The octupole polarizability of a confined Coulomb centre, in two dimensions

One particle moves in the 2D continuum with H = −½∇² + V and V = 6/(1 − r)² − 2/(r(1 − r)) for r < 1, with a hard wall at r = 1. The positive function ψ = (1 − r)⁴ solves Hψ = Eψ with E = 0, and so is the ground state. For W = r³ cos 3φ, bound α = 2⟨Wψ|(H − E)⁻¹|Wψ⟩/⟨ψ|ψ⟩ from both sides, using only averages in ψ. Bounds are rounded outwards. Widths are taken from the printed bounds; other table entries, intermediate steps and diagnostics use unrounded values.

As an exception, percentages come from the printed numbers.

The density ψ² has ⟨r⁴⟩ = 5/1001, ⟨r⁵⟩ = 2/1001, ⟨r⁶⟩ = 1/1144, ⟨r⁷⟩ = 1/2431 and ⟨r⁸⟩ = 1/4862. With u = rψ′/ψ, ⟨u²r⁴⟩ = 60/1001, ⟨u²r⁵⟩ = 32/1001 and ⟨u²r⁶⟩ = 18/1001, and by parts ⟨2urᵏ⟩ = −(k + 2)⟨rᵏ⟩. The angular factor Y = cos 3φ has mean square 1/2, and −r²∇²Y = 9Y.

For a trial response Fψ, the energy above E is ½⟨|∇F|²⟩, so Hylleraas's principle reads α ≥ ⟨4FW − |∇F|²⟩. With F = f(r)Y this is (1/2)⟨4fr³ − f′² − 9f²/r²⟩. The best multiple of r³ gives Kirkwood's α ≥ (1/2)×(1/572)²/(90/1001) = 7/411840 ≈ 1.699×10⁻⁵. Adding r⁴ gives the matrix [90/1001, 6/143; 6/143, 25/1144] and source v = (1/572, 2/2431), so f = 287r³/15912 + 2r⁴/663 and α ≥ (1/2)×(3.40145×10⁻⁵) ≈ 1.7007×10⁻⁵.

From above, take any flow J that carries the induced charge, −∇·(ψ²J) = 2ψ²W. Then ⟨4FW − |∇F|²⟩ = ⟨|J|² − |J − ∇F|²⟩, so α ≤ ⟨|J|²⟩ (Thomson's principle), with no need for a gap. For J = aY r̂ + br∇Y, any a(r) fixes 9b = 2r⁴ + ra′ + (1 + 2u)a, and α ≤ (1/2)⟨a² + 9b²⟩. A purely angular flow gives α ≤ (2/9)⟨r⁸⟩ = 1/21879 ≈ 4.571×10⁻⁵. For a = cr², the bound is (1/18)[2/2431 − 2×(5/572)c + Bc²], with B = 4×(60/1001) − 18×(5/1001) = 150/1001. At c = 7/120 it is α ≤ 73/4200768 ≈ 1.738×10⁻⁵. Two terms have B = [150/1001, 72/1001; 72/1001, 303/8008] and the source 5v, so a = 6335r²/90168 − 280r³/11271 and α ≤ 1.7265×10⁻⁵.

With n terms on each side (powers 3, 4, 5, 6, … in f, and one lower in a):
n | ms | α ≥ | α ≤ | width/α
1 | 0.4 | 0.00001699 | 0.00001738 | 2.3%
2 | 0.7 | 0.00001700 | 0.00001727 | 1.6%
3 | 1 | 1087/63711648 | 1087/63711648 | 0

The bounds meet, so J = ∇F and α is exact. Kirkwood's value, 7/411840, is 0.38% too low. Read backwards with the last row, Unsöld's α ≤ 2⟨W²⟩/Δ limits the gap Δ from E to this channel's spectrum to at most 51.24.